Three electrons in a triple well, in one dimension

Three electrons (ħ = m = 1) move in the continuum on the whole line, in the potential v(x) = −4/cosh²(x + 3) − 4/cosh²(x) − 5/cosh²(x − 3). They have the softened Coulomb repulsion w(r) = 1/√(r² + 0.25). E is the lowest doublet, and E′ the lowest quartet.

Bounds, including those on v, orbital energies and Onsager's cost, are rounded outwards (lower ones down, upper ones up). Gaps and the percentage recovered come from the printed numbers.

Cutting the line at ±7 with Neumann conditions can only lower E, and v ≥ −0.007 outside. With one, two or three electrons out there, their repulsion dropped and the rest bounded as below, the energy is at least −6.444 − 0.007 = −6.451, −3.715 − 2 × 0.007 = −3.729 or −3 × 0.007 = −0.021. So a lower bound for |x| < 7 holds on the whole line, up to −6.451.

Inside the cuts, orbitals 1 to 5 have energies of at least −3.715, −2.983, −2.869, −1.683, −1.280. Dropping w gives E ≥ −2 × 3.715 − 2.983 = −10.413.

Onsager: w is positive definite, so the three electrons with countercharges 0.7, 0.6 and 1.2 at −3, 0 and 3 have energy ≥ 0, self-terms included. In place of their repulsion, v gains 0.7w(|x + 3|) + 0.6w(|x|) + 1.2w(|x − 3|), at a cost of ½(3 + 0.7² + 0.6² + 1.2²)w(0) + 1.14w(3) + 0.84w(6) ≤ 5.805. The new levels inside the cuts give E ≥ −2 × 1.533 − 1.439 − 5.805 = −10.310, recovering 6% of w's effect (about 1.70).

A preliminary trial state gives E ≤ −8.71. Bazley's inequality w ≥ P[P(w + c)⁻¹P]⁻¹P − c holds for any projection P and shift c > 0. If P keeps the orbital products with energy under the cutoff −8.71 + 3c, all others stay at or above −8.71, and a finite matrix gives the bound. Projected singly, the pairs in the orbitals (1,1,2), even or odd under exchange, would trade means for harmonic means:
pair | number | ⟨w⟩ | 1/⟨1/(w + 0.3)⟩ − 0.3
(1,1) even | 1 | 1.432 | 1.302
(1,2) odd | 1.5 | 0.336 − 0.005 ≈ 0.331 | 0.311
(1,2) even | 0.5 | 0.336 + 0.005 ≈ 0.341 | 0.314
First order is about −10.413 + 1.432 + 1.5 × 0.331 + 0.5 × 0.341 ≈ −8.314. The cutoff −7.81 keeps 19 doublets and gives −8.735. The best trial state's main configurations in the first eight orbitals have these uncertified weights.
orbitals | energy | in that matrix's lowest state | in the best trial state
(1,2,3) | −3.715 − 2.983 − 2.869 = −9.567 | 0.5196 | 0.6732
(1,1,3) | −2 × 3.715 − 2.869 = −10.299 | 0.3040 | 0.1464
(1,2,2) | −3.715 − 2 × 2.983 = −9.681 | 0.0519 | 0.0825
(1,3,3) | −3.715 − 2 × 2.869 = −9.453 | 0.0319 | 0.0512
(1,1,2) | −2 × 3.715 − 2.983 = −10.413 | 0.0888 | 0.0394
(2,2,3) | −2 × 2.983 − 2.869 = −8.835 | 0.0011 | 0.0013
(1,2,5) | −3.715 − 2.983 − 1.280 = −7.978 | 0.0009 | 0.0012
all others | – | 0.0018 | 0.0048

Rayleigh–Ritz with walls at ±7 gives upper bounds, and gaps are relative to w's effect, 1.70.
c | cutoff | Neumann states | lower | upper | gap | time
0.3 | −7.81 | 19 | −8.735 | −8.704 | 1.8% | 50 ms
0.7 | −6.61 | 47 | −8.723 | −8.709 | 0.82% | 60 ms
1.5 | −4.21 | 168 | −8.7148 | −8.7122 | 0.15% | 80 ms
3 | 0.29 | 734 | −8.71336 | −8.71282 | 0.032% | 0.38 s
With fewer states, Neumann cuts at ±4 give −9.150 inside and −8.893 outside, and walls there give −8.338. Neumann cuts at ±5 give −8.721 inside and −6.802 outside, and walls there give −8.706. Altogether −8.71336 ≤ E ≤ −8.71282.

The same method encloses the other state.
state | bound without w (inside the cuts) | main orbitals and weight | lower | upper | minus E
lowest quartet | −9.567 | (1,2,3), over 99% | −8.6893593 | −8.6893537 | [0.0234607, 0.0240063]

Other repulsions give:
w | E | E′ − E
0.1/√(r² + 0.25) | [−10.20395, −10.20383] | [0.72675, 0.72688]
0.25/√(r² + 0.25) | [−9.90763, −9.90706] | [0.56229, 0.56287]
0.5/√(r² + 0.25) | [−9.4544, −9.4527] | [0.32748, 0.32921]
1.5/√(r² + 0.25) | [−8.26406, −8.26393] | [0.00645, 0.00662]